A one-dimensional cluster ABCD with contact forces

The real line holds one particle A of mass 2, one particle B of mass 3, one particle C of mass 2 and a fixed centre D. H = Σpᵢ²/2mᵢ + Σgᵢⱼδ(xᵢ − xⱼ) over six pairs (ħ = 1), where g(AB) = −3, g(AC) = −4, g(AD) = 1, g(BC) = −1, g(BD) = −2 and g(CD) = −3. Is ABCD stable, and where is the bottom E of its spectrum?

Decimal bounds, including those on the margin of stability, are rounded outwards (lower ones down, upper ones up). Percentages come from the printed bounds.

A pair of reduced mass μ has the cusp exp(−κ|x|), with κ = −μg: κ(AB) = 3 × 6/5 = 18/5, κ(AC) = 4 × 1 = 4, κ(AD) = −1 × 2 = −2, κ(BC) = 1 × 6/5 = 6/5, κ(BD) = 2 × 3 = 6 and κ(CD) = 3 × 2 = 6. So AB is bound at −½ × 18/5 × 3 = −27/5, AC is bound at −½ × 4 × 4 = −8, BC is bound at −½ × 6/5 × 1 = −3/5, BD is bound at −½ × 6 × 2 = −6 and CD is bound at −½ × 6 × 3 = −9.

Share each particle's kinetic energy equally among its attractive pairs (two for A, three for B, three for C), which then have reduced masses μ(AB) = 36/13, μ(AC) = 12/5, μ(BC) = 18/5, μ(BD) = 9 and μ(CD) = 6. Dropping the AD repulsion leaves E ≥ −Σμg²/2 = −1020/13 ≥ −78.4616.

Barta: E is at least the least Hψ/ψ of any positive ψ. The product ψ of the six cusps cancels every δ, and decays in each gap at the rate a = Σκ of the pairs spanning it. With vᵢ = −∂ᵢ ln ψ/mᵢ, the twelve orderings up to reflection have
ordering | a | v | Hψ/ψ = −Σ½mv² | probability, rounded to sum to 1
ABCD | 28/5, 46/5, 10 | −14/5, −6/5, −2/5, 0 | −254/25 | 0.1384
ABDC | 28/5, 46/5, 56/5 | −14/5, −6/5, 0, 28/5 | −1034/25 | 0.1235
ACBD | 28/5, 44/5, 10 | −14/5, −8/5, −2/5, 0 | −266/25 | 0.1447
ACDB | 28/5, 44/5, 54/5 | −14/5, −8/5, 0, 18/5 | −746/25 | 0.1340
ADBC | 28/5, 98/5, 56/5 | −14/5, 0, 14/5, 28/5 | −1274/25 | 0.0580
ADCB | 28/5, 98/5, 54/5 | −14/5, 0, 22/5, 18/5 | −1166/25 | 0.0601
BACD | 54/5, 46/5, 10 | −18/5, 4/5, −2/5, 0 | −506/25 | 0.0717
BADC | 54/5, 46/5, 56/5 | −18/5, 4/5, 0, 28/5 | −1286/25 | 0.0641
BCAD | 54/5, 98/5, 10 | −18/5, −22/5, 24/5, 0 | −1546/25 | 0.0337
BDAC | 54/5, 44/5, 56/5 | −18/5, 0, −6/5, 28/5 | −1306/25 | 0.0670
CABD | 56/5, 44/5, 10 | −28/5, 6/5, −2/5, 0 | −826/25 | 0.0723
CBAD | 56/5, 98/5, 10 | −28/5, −14/5, 24/5, 0 | −1654/25 | 0.0325
The least value, in CBAD, proves E ≥ −1654/25 = −66.1600. The probabilities go as 1/Πa, and averaging with their unrounded values gives E ≤ −32.6816.

The v need not be a gradient. Squaring ∂ᵢ + mᵢvᵢ proves E ≥ −max Σ½mv² whenever the separation speeds of two neighbours, before and after their exchange, add up to at least −2g: 6 for AB, 8 for AC, −2 for AD, 2 for BC, 4 for BD and 6 for CD. The centre D keeps v = 0. The optimum rounds to this, with v reversed and negated in mirror images.
ordering | v | Σ½mv²
ABCD | −5.46, −1.92, −1.45, 0 | 37.4437
ABDC | −3.64, −1.53, 0, 4.55 | 37.46345
ACBD | −5.56, −2.35, −0.82, 0 | 37.4447
ACDB | −4.23, −2.1, 0, 3.18 | 37.4715
ADBC | −1.98, 0, 2.47, 4.94 | 37.47535
ADCB | −2.13, 0, 3.9, 3.43 | 37.39425
BACD | −4.57, −2.11, −1.23, 0 | 37.29235
BADC | −3.06, 0.83, 0, 4.77 | 37.4872
BCAD | −2.77, −2.99, 4.13, 0 | 37.50635
BDAC | −3.06, 0, −1.17, 4.7 | 37.5043
CABD | −5.91, −1.12, −0.94, 0 | 37.5079
CBAD | −4.06, −1.84, 3.98, 0 | 37.4024
In ABDC, for instance, AB has 2.11 + 3.89 = 6 with BADC, BD has 1.53 + 2.47 = 4 with ADBC and DC has 4.55 + 1.45 = 6 with ABCD. Hence E ≥ −37.5079.

For an upper bound, let the rate in a gap depend freely on the two groups that it separates: a = 7.3 for A–BCD, 10.4 for B–ACD, 10.1 for C–ABD, 13.2 for D–ABC, 11.3 for AB–CD, 10.8 for AC–BD and 18.5 for AD–BC.
ordering | probability | v | Σ½mv² | contacts Σga
ABCD | 0.0956 | −3.65, −4/3, −0.95, 0 | 16.89 | −21.9 − 11.3 − 39.6 = −72.8
ABDC | 0.1249 | −3.65, −4/3, 0, 5.05 | 41.49 | −21.9 − 22.6 − 30.3 = −74.8
ACBD | 0.1000 | −3.65, −1.75, −0.8, 0 | 17.35 | −29.2 − 10.8 − 26.4 = −66.4
ACDB | 0.1270 | −3.65, −1.75, 0, 52/15 | 34.41 | −29.2 − 32.4 − 20.8 = −82.4
ADBC | 0.0763 | −3.65, 0, 2.8, 5.05 | 50.59 | 7.3 − 37 − 10.1 = −39.8
ADCB | 0.0741 | −3.65, 0, 4.05, 52/15 | 47.75 | 7.3 − 55.5 − 10.4 = −58.6
BACD | 0.0671 | −52/15, −0.45, −0.95, 0 | 19.13 | −31.2 − 45.2 − 39.6 = −116
BADC | 0.0877 | −52/15, −0.45, 0, 5.05 | 43.73 | −31.2 + 11.3 − 30.3 = −50.2
BCAD | 0.0410 | −52/15, −4.05, 2.65, 0 | 41.45 | −10.4 − 74 + 13.2 = −71.2
BDAC | 0.0918 | −52/15, 0, 0.35, 5.05 | 43.65 | −20.8 + 10.8 − 40.4 = −50.4
CABD | 0.0723 | −5.05, −0.35, −0.8, 0 | 26.59 | −40.4 − 32.4 − 26.4 = −99.2
CBAD | 0.0422 | −5.05, −2.8, 2.65, 0 | 44.29 | −10.1 − 55.5 + 13.2 = −52.4
The unrounded entries give E ≤ −34.9846, and sums of 3, 8 and 24 such functions give −35.4130, −35.6844 and −35.8489 (0.73 s).

Against E ≤ −35.8489, relative gaps are 119% for shared kinetic energy, 85% for Barta and 4.5% for the unrounded v, whose bound is −37.4574 (10 ms). Dropping the AD repulsion lowers that to −41.301. Uncertified, the optimum's multipliers (and the trial state) give probability 0.123 (0.134) to ACDB, 0.131 (0.133) to ABDC and 0.111 (0.094) to BDAC, the trial state's three likeliest orderings, while ⟨δ⟩ is 4.93 (4.82) for AB, 5.24 (4.98) for AC, 3.00 (3.94) for AD, 4.81 (4.66) for BC, 7.48 (7.46) for BD and 7.47 (7.20) for CD.

The same bound on the fragments gives thresholds of at least −18.4667 for A + BCD, at least −18.0119 for B + ACD, at least −17.0940 for D + ABC, −72/5 for AB + CD, −14 for AC + BD, at least −11.2560 for C + ABD and −3/5 for AD + BC. So ABCD is stable, by at least 17.3822, or about 48% of |E|.